Three strictly correlated electrons in a dot of 12 squares

In the continuous plane, the density ρ is constant on unit squares, listed with their lowest corners: A (2,0) 0.1, B (2,1) 0.3, C (0,2) 0.1, D (1,2) 0.3, E (2,2) 0.45, F (0,3) 0.2, G (1,3) 0.1, H (2,3) 0.25, J (3,3) 0.45, K (0,4) 0.4, L (1,4) 0.25, M (2,4) 0.1. Pairs at distance d repel with w = 1/√(d² + 1). V is the least mean repulsion of any plan, a joint distribution of the 3 positions with density ρ.

Bounds on V are rounded outwards (lower ones down, upper ones up), and the constant κ is rounded up. Gaps come from the printed numbers.

With ∫rρ = (5.9, 9.5) and ∫r²ρ = 48.60, the mean d² of a pair is at most (48.60 − 125.06/3) ≈ 6.91, which would need a fixed centre of mass. As w is falling and convex in d², V ≥ 1.066.

A plan on cell centres becomes a continuous one, with the same distances, when all particles slide together across their cells. This one gives V ≤ 1.220:
probability | cells | d² | repulsion, rounded
0.05 | AEG | 4, 10, 2 | 0.447 + 0.302 + 0.577 = 1.326
0.05 | AEL | 4, 17, 5 | 0.447 + 0.236 + 0.408 = 1.091
0.05 | BGJ | 5, 5, 4 | 0.408 + 0.408 + 0.447 = 1.263
0.25 | BHK | 4, 13, 5 | 0.447 + 0.267 + 0.408 = 1.122
0.05 | CEL | 4, 5, 5 | 0.447 + 0.408 + 0.408 = 1.263
0.05 | CEM | 4, 8, 4 | 0.447 + 0.333 + 0.447 = 1.227
0.05 | DEL | 1, 4, 5 | 0.707 + 0.447 + 0.408 = 1.562
0.15 | DJK | 5, 5, 10 | 0.408 + 0.408 + 0.302 = 1.118
0.1 | DJL | 5, 4, 5 | 0.408 + 0.447 + 0.408 = 1.263
0.15 | EFJ | 5, 2, 9 | 0.408 + 0.577 + 0.316 = 1.301
0.05 | EFM | 5, 4, 5 | 0.408 + 0.447 + 0.408 = 1.263

For a lower bound, take any plan and round each coordinate up or down at random, independently and without bias, to a mesh of spacing h. That adds a variance of h²/6 on average, so if w″ ≤ κ the repulsion rises by at most κh²/6 for each pair and axis, or κh² in all. Here w″ peaks at d² = 1.5, and κ = 0.203 suffices. Whatever the plan, each cell's weight goes equally to its corners, giving node occupations m. So for any potential u on the nodes, the rounded plan costs at least the mesh bound, Σmu + min(repulsion − Σu), minimized over all their configurations. For h = 1, with an optimal u rounded:
y = 0, x = 2, 3: m = 0.025, 0.025; u = 0.018, 0
y = 1, x = 2, 3: m = 0.1, 0.1; u = 0.191, 0.145
y = 2, x = 0, 1, 2, 3: m = 0.025, 0.1, 0.2625, 0.1875; u = 0.141, 0.323, 0.46, 0.357
y = 3, x = 0, 1, 2, 3, 4: m = 0.075, 0.175, 0.275, 0.2875, 0.1125; u = 0.202, 0.477, 0.666, 0.511, 0.215
y = 4, x = 0, 1, 2, 3, 4: m = 0.15, 0.2375, 0.175, 0.2, 0.1125; u = 0.168, 0.374, 0.518, 0.387, 0.181
y = 5, x = 0, 1, 2, 3: m = 0.1, 0.1625, 0.0875, 0.025; u = 0.075, 0.181, 0.233, 0.181
Rounded down, Σmu is 1.0747 and the minimum is 0.0410, with particles at (3, 2), (0, 3) and (2, 4).

Finer meshes, with upper bounds from sliding plans across cells of side h (the best of which stands for V in gap/V), give
h | nodes | mesh bound | κh², rounded up | V ≥ | V ≤ | gap/V | time
1 | 22 | 1.115 | 0.203 | 0.912 | 1.220 | 27% | 0.02 s
1/2 | 67 | 1.146 | 0.051 | 1.095 | 1.172 | 6.6% | 0.07 s
1/3 | 136 | 1.152 | 0.023 | 1.129 | 1.164 | 3.0% | 0.3 s
1/4 | 229 | 1.1546 | 0.0127 | 1.1419 | 1.1609 | 1.6% | 1 s
1/6 | 487 | 1.1560 | 0.0057 | 1.1503 | 1.1590 | 0.75% | 11 s

Averages over the finest plan (uncertified):
one electron in | the others' centre | nearest neighbour
A, around (2.5, 0.5) | (1.9, 3.6) | 2.5
B, around (2.5, 1.5) | (1.7, 3.8) | 2.1
C, around (0.5, 2.5) | (2.4, 3.4) | 2.2
D, around (1.5, 2.5) | (2.2, 3.9) | 1.9
E, around (2.5, 2.5) | (1.7, 3.5) | 1.9
F, around (0.5, 3.5) | (2.7, 3.0) | 2.2
G, around (1.5, 3.5) | (2.6, 2.7) | 2.0
H, around (2.5, 3.5) | (1.5, 2.8) | 2.0
J, around (3.5, 3.5) | (1.4, 3.2) | 2.0
K, around (0.5, 4.5) | (2.6, 2.7) | 2.4
L, around (1.5, 4.5) | (2.2, 2.3) | 2.1
M, around (2.5, 4.5) | (1.7, 2.6) | 2.1